Is there a gap in a weighted Motzkin chain?

Each site of an infinite chain has the states |0⟩, |u⟩, |d⟩, and H = Σhᵢ, where hᵢ acts on 2 consecutive sites as P₁ + P₂ + P₃ + P₄, with orthogonal projectors on
P₁: |0u⟩ − 3|u0⟩
P₂: 2|d0⟩ − 3|0d⟩
P₃: |00⟩ − |ud⟩
P₄: |du⟩
Bound Δ, the infimum of the positive spectrum over all finite defects and domain walls between zero-energy states.

All bounds are rounded outwards (lower ones down, upper ones up). The percentage width comes from the printed bounds, as does the percentage after “at least”, which is rounded down.

The moves conserve the count N(u) − N(d). Up to period 3, the repeating patterns on which no term acts are u and d.

Upper bounds. H maps a finite defect in such patterns only to other shapes and positions of it, and any positive level among these is at least Δ (z is the Bloch phase per step, tried at ±1). A search of hundreds of defects for low levels gave these examples:
- …uuu 0 uuu… only hops, in steps of 1. On it 10H = 10 − 3z − 3z⁻¹. At z = 1 this is 2/5.
- …ddd 0 ddd… only hops, in steps of 1. On it 13H = 13 − 6z − 6z⁻¹. At z = 1 this is 1/13.

On 3 sites, h₁+h₂ splits the strings on which it acts into connected classes:
000 0ud u0d ud0: [[130,−65,0,−65], [−65,78,−39,0], [0,−39,207,−60], [−65,0,−60,105]]/130, characteristic polynomial 520x⁴ − 2080x³ + 2560x² − 960x + 9, eigenvalues 0.00962, 0.690, 1.31, 1.99
00u 0u0 u00 uud udu: [[6,−3,0,0,−5], [−3,10,−3,0,0], [0,−3,14,−5,0], [0,0,−5,5,0], [−5,0,0,0,15]]/10, characteristic polynomial (x − 1)(400x⁴ − 1600x³ + 1964x² − 728x + 81), eigenvalues 0.218, 0.309, 1, 1.69, …
00d 0d0 udd d00 dud: [[31,−12,−13,0,0], [−12,26,0,−12,0], [−13,0,13,0,0], [0,−12,0,21,−13], [0,0,0,−13,39]]/26, characteristic polynomial (x − 1)(26x² − 12x + 1)(26x² − 92x + 81), eigenvalues (6 − √10)/26, (6 + √10)/26, 1, (46 − √10)/26, …
0uu u0u uu0: [[1,−3,0], [−3,10,−3], [0,−3,9]]/10, eigenvalues 0, 7/10, 13/10
0du d0u du0: [[220,−60,0], [−60,53,−39], [0,−39,247]]/130, characteristic polynomial (x − 2)(130x² − 260x + 49), eigenvalues 0.211, 1.79, 2
0dd d0d dd0: [[9,−6,0], [−6,13,−6], [0,−6,4]]/13, eigenvalues 0, 7/13, 19/13
duu (and 1 more with this spectrum): 1

Lower bounds. Let εₘ be the least nonzero level of m consecutive terms with open ends. Terms more than 1 apart commute, so their products are ≥ 0, and ‖h‖ ≤ 1. Squaring the block and adding its translates, as Knabe did, then gives Δ ≥ (mεₘ − 1)/(m − 1), which no length below makes positive. Gosset and Mozgunov's weights j(m + 1 − j) on the terms give (28/27)(ε₆ − 3/28) at m = 6. More flexibly, a semidefinite program makes Σᵢⱼhᵢhⱼ/(m − |i − j|) − γΣhᵢ/m + Y⊗1 − 1⊗Y ≥ 0 on the block, where Y acts on the excited states of m − 1 terms, within each class of strings that they connect. Over all translates Y cancels and only distant products are missing, so H² ≥ γH and Δ ≥ γ.
m | largest matrix | εₘ ≥ | in the class of | Gosset–Mozgunov | unknowns in Y | γ | seconds
2 | 5 | 0.00961 | 000 | none | 4 | fails (≈ −0.74) | 0.03
3 | 12 | 0.0942 | 000d | none | 54 | 0.0769230 | 0.07
4 | 30 | 0.1313 | 000dd | none | – | not run | 0.02
5 | 76 | 0.1242 | 00dddd | none | – | not run | 0.05
6 | 196 | 0.1158 | 00ddddd | 0.00897 | – | not run | 0.2

What mattered at m = 3. Each version of that inequality is limited by a worst block state (uncertified), whose products at distance 0, 1, … add up to about the best γ, in units of its energy. With Y = 0 it has 25, 50, 25% of its energy on successive terms, whereas Y forces equal shares.
version | % of its energy in the leading parts of h | products by distance | γ
Y = 0 | P₃: 41, P₂: 34, P₄: 25 | 1.000, −1.302, 0.014 | none
no products beyond distance 1 | P₄: 41, P₃: 39, P₂: 12, P₁: 8 | 1.000, −1.338 | none
full | P₂: 100 | 1.0000, −0.9231, ≈0 | 0.0769230

So 0.0769230 ≤ Δ ≤ 1/13, a width of under 0.001% of the upper bound. The level ε₆ exceeds Δ by at least 50%.